Building Bazley's bound for ¹Σg⁺, ³Σu⁺ and ¹Σu⁺ in Li₂He₂⁸⁺ (line with spacings R, 3R/2 and R, R = 1 bohr)

Two electrons move in the continuum around fixed nuclei: He(1), Li(1), Li(2) and He(2) lie on a line in that order, with spacings R, 3R/2 and R, where R = 1. In atomic units Ĥ = h₁ + h₂ + 1/r₁₂, with h = −∇²/2 − 2/r_He(1) − 3/r_Li(1) − 3/r_Li(2) − 2/r_He(2). Energies omit the nuclear repulsion, 2·6/1 + 9/1.5 + 2·6/2.5 + 4/3.5 ≈ 23.943. The point group is D∞h, of whose rotations about the z axis only multiples of 45° are used to sort the states. In each of the sectors ¹Σg⁺ (totally symmetric), ³Σu⁺ (transforming like z) and ¹Σu⁺, the levels are E₀ ≤ E₁ ≤ …, with each multiplet counted once. Which configurations carry the lower bound on E₀?

Bounds are rounded outwards (lower ones down, upper ones up). Gaps and percentages come from the printed numbers.

The states of h below −2.62 are counted by the eigenvalues above 1 of its Birman–Schwinger kernel. Expanding that in 2024 Sturmians, with a bound on the rest, shows that eigenvalue number 24 is at most 0.979, so there are only 23: 5×σg + 4×σu + 3×πu + 2×πg + δg + δu. Gaussian orbitals |i⟩ approximate those, and 2×σg + 2×πu + 2×σu + πg more, marked °, allow for correlation. Bounds on their residuals prove h ≥ Σ eᵢ|i⟩⟨i| − 2.62(1 − P), where P projects on all 33. These are the main ones used below, with their radius about the centre of charge, their mean inverse distance from each kind of centre (which shows where they sit) and their e:

orbital | √⟨r²⟩ | ⟨1/r_He(1)⟩ | ⟨1/r_Li(1)⟩ | e
1σg | 0.934 | 0.71 | 1.80 | −9.533
1σu | 1.03 | 0.77 | 1.85 | −9.102
2σg | 1.62 | 1.19 | 0.84 | −6.336
2σu | 1.77 | 1.27 | 0.90 | −5.912
1πu | 1.3 | 0.56 | 0.86 | −5.186
3σg | 1.5 | 0.57 | 1.00 | −4.624
4σg | 1.8 | 0.69 | 0.77 | −3.631
3σu | 2.0 | 0.59 | 0.63 | −3.532
6σg° | 1.9 | 0.95 | 0.95 | −2.299
5σu° | 1.5 | 0.61 | 1.50 | −1.548
7σg° | 1.8 | 0.68 | 1.58 | −1.522

Without repulsion a configuration has its bare energy, the sum of its e. A state with an electron outside P is only known to lie above −9.533 − 2.62 = −12.153, a ceiling on every bound from these orbitals. Bazley's projection restores part of the repulsion: by Cauchy–Schwarz, 1/r₁₂ is at least the operator that is (Q r₁₂ Q)⁻¹ on a set Q of configurations and 0 elsewhere, so that replacement lowers every level. A bound is set either by an eigenvalue of the matrix inside Q or by something left outside. Q starts from the lowest configuration. Each later step adds the lowest one outside if that holds the bound down, and otherwise the one that gains most at that step. The first few give a certificate: with their bare energies D on a diagonal and a rounded matrix M ≥ Q r₁₂ Q, completing squares in D + M⁻¹ − x leaves as many negative ones as there are eigenvalues below x. That is done with the exact M⁻¹ and shown rounded, without terms under 0.0005, and rounding M and x can leave it a little below the table's row for the same configurations. The conclusions use each table's last row, and not these short certificates.

¹Σg⁺ has 7·8/2 (σg⊗σg) + 6·7/2 (σu⊗σu) + 5·6/2 (πu⊗πu) + 3·4/2 (πg⊗πg) + 1·2/2 (δg⊗δg) + 1·2/2 (δu⊗δu) = 72 configurations. From above, 256 correlated Gaussians give −18.1390, which leaves 0.9270 to recover from bare (1σg)².

added to Q | its bare energy | bound set by | E₀ ≥ | recovered
(1σg)² | −9.533 − 9.533 = −19.066 | Q's matrix | −18.213 | 92.0%
1σg 2σg | −9.533 − 6.336 = −15.869 | (1σu)² | −18.204 | 93.0%
(1σu)² | −9.102 − 9.102 = −18.204 | Q's matrix | −18.191 | 94.4%
1σg 4σg | −9.533 − 3.631 = −13.164 | Q's matrix | −18.186 | 94.9%
1σg 6σg° | −9.533 − 2.299 = −11.832 | Q's matrix | −18.182 | 95.4%
1σg 3σg | −9.533 − 4.624 = −14.157 | Q's matrix | −18.179 | 95.7%
(1πu)² | −5.186 − 5.186 = −10.372 | Q's matrix | −18.177 | 95.9%
all 72 |  | Q's matrix | −18.160 | 97.7%

For the first three, with x = −18.192:

rows of M | rows of M⁻¹, to four decimals | diagonal of D + M⁻¹ − x
1.172  −0.258  −0.494 | 1.0361  0.0994  0.3819 | 0.1621
−0.258  1.636  0.274 | 0.0994  0.6437  −0.1003 | 2.9667
−0.494  0.274  1.269 | 0.3819  −0.1003  0.9583 | 0.9463

The quadratic form is about 2.967(v₂ + 0.034v₁ − 0.034v₃)² + 0.943(v₃ + 0.409v₁)² + 0.0014v₁². Outside Q nothing is below 1σu 2σu at −15.014, so E₀ ≥ −18.192, against the table's −18.191.

³Σu⁺ has 7·6 (σg⊗σu) + 5·3 (πu⊗πg) + 1·1 (δg⊗δu) = 58 configurations. From above, 256 correlated Gaussians give −18.0040, which leaves 0.6310 to recover from bare 1σg 1σu.

added to Q | its bare energy | bound set by | E₀ ≥ | recovered
1σg 1σu | −9.533 − 9.102 = −18.635 | Q's matrix | −18.053 | 92.2%
1σu 2σg | −9.102 − 6.336 = −15.438 | Q's matrix | −18.033 | 95.4%
1σu 4σg | −9.102 − 3.631 = −12.733 | Q's matrix | −18.028 | 96.2%
1σg 2σu | −9.533 − 5.912 = −15.445 | Q's matrix | −18.022 | 97.1%
1σu 6σg° | −9.102 − 2.299 = −11.401 | Q's matrix | −18.020 | 97.5%
1σu 3σg | −9.102 − 4.624 = −13.726 | Q's matrix | −18.019 | 97.6%
2σg 2σu | −6.336 − 5.912 = −12.248 | Q's matrix | −18.018 | 97.8%
all 58 |  | Q's matrix | −18.013 | 98.6%

For the first three, with x = −18.029:

rows of M | rows of M⁻¹, to four decimals | diagonal of D + M⁻¹ − x
1.718  −0.358  −0.128 | 0.6132  0.1287  0.0576 | 0.0072
−0.358  1.816  −0.248 | 0.1287  0.5876  0.0846 | 3.1786
−0.128  −0.248  1.917 | 0.0576  0.0846  0.5364 | 5.8324

The quadratic form is about 5.832(v₃ + 0.010v₁ + 0.015v₂)² + 3.177(v₂ + 0.040v₁)² + 0.0015v₁². Outside Q nothing is below 1σg 2σu at −15.445, so E₀ ≥ −18.029, against the table's −18.028.

¹Σu⁺ has 7·6 (σg⊗σu) + 5·3 (πu⊗πg) + 1·1 (δg⊗δu) = 58 configurations. From above, 256 correlated Gaussians give −16.9127, which leaves 1.7223 to recover from bare 1σg 1σu.

added to Q | its bare energy | bound set by | E₀ ≥ | recovered
1σg 1σu | −9.533 − 9.102 = −18.635 | Q's matrix | −17.265 | 79.5%
1σu 3σg | −9.102 − 4.624 = −13.726 | Q's matrix | −17.230 | 81.6%
1σg 2σu | −9.533 − 5.912 = −15.445 | Q's matrix | −17.189 | 84.0%
1σu 7σg° | −9.102 − 1.522 = −10.624 | Q's matrix | −17.181 | 84.4%
1σg 3σu | −9.533 − 3.532 = −13.065 | Q's matrix | −17.171 | 85.0%
1σg 5σu° | −9.533 − 1.548 = −11.081 | Q's matrix | −17.156 | 85.9%
1σu 4σg | −9.102 − 3.631 = −12.733 | Q's matrix | −17.146 | 86.5%
all 58 |  | Q's matrix | −17.052 | 91.9%

For the first three, with x = −17.191:

rows of M | rows of M⁻¹, to four decimals | diagonal of D + M⁻¹ − x
0.730  −0.186  −0.194 | 1.4674  0.1910  0.1840 | 0.0234
−0.186  1.650  −0.229 | 0.1910  0.6419  0.1031 | 4.1069
−0.194  −0.229  1.785 | 0.1840  0.1031  0.5934 | 2.3394

The quadratic form is about 4.107(v₂ + 0.046v₁ + 0.025v₃)² + 2.337(v₃ + 0.077v₁)² + 0.0008v₁². Outside Q nothing is below 1σu 2σg at −15.438, so E₀ ≥ −17.191, against the table's −17.189.

Taking out of the full Q every configuration with an orbital of one symmetry lowers the bounds by:

orbitals | ¹Σg⁺ | ³Σu⁺ | ¹Σu⁺
σg | 0.906 (to bare (1σg)²) | 0.622 (to bare 1σg 1σu) | 1.583 (to bare 1σg 1σu)
σu | 0.044 (to bare (1σu)²) | 0.622 (to bare 1σg 1σu) | 1.583 (to bare 1σg 1σu)
πu | 0.008 | 0.001 | 0.037
πg | 0.001 | 0.001 | 0.037
δg | under 0.001 | under 0.001 | under 0.001
δu | under 0.001 | under 0.001 | under 0.001

The full bounds took 31 s. In the vector that attains each (uncertified), the slack comes from the projected repulsion and from replacing h by e. Those two parts reach from the unrounded bound up to that vector's own true energy, and so need not add up to the gap to the Gaussians' upper bound. That gap is also given relative to the ionization energy (the ion's ground energy, from a separate trial function, less this level's upper bound: −9.532 + 18.139 = 8.607 for ¹Σg⁺, −9.532 + 18.004 = 8.472 for ³Σu⁺, −9.532 + 16.912 = 7.380 for ¹Σu⁺).

sector | leading weights | true − projected repulsion | ⟨h₁ + h₂⟩ − bare | gap
¹Σg⁺ | (1σg)² 0.820, (1σu)² 0.175, 1σg 2σg 0.0027 | 0.7627 − 0.7419 = 0.0208 | 0.0035 | 0.0210 (0.24%)
³Σu⁺ | 1σg 1σu 0.997, 1σu 2σg 0.0016, 1σg 2σu 0.00054 | 0.6189 − 0.6143 = 0.0046 | 0.0039 | 0.0090 (0.11%)
¹Σu⁺ | 1σg 1σu 0.982, 1σg 2σu 0.010, 1σu 3σg 0.0045 | 1.6597 − 1.5050 = 0.1547 | 0.0064 | 0.1393 (1.9%)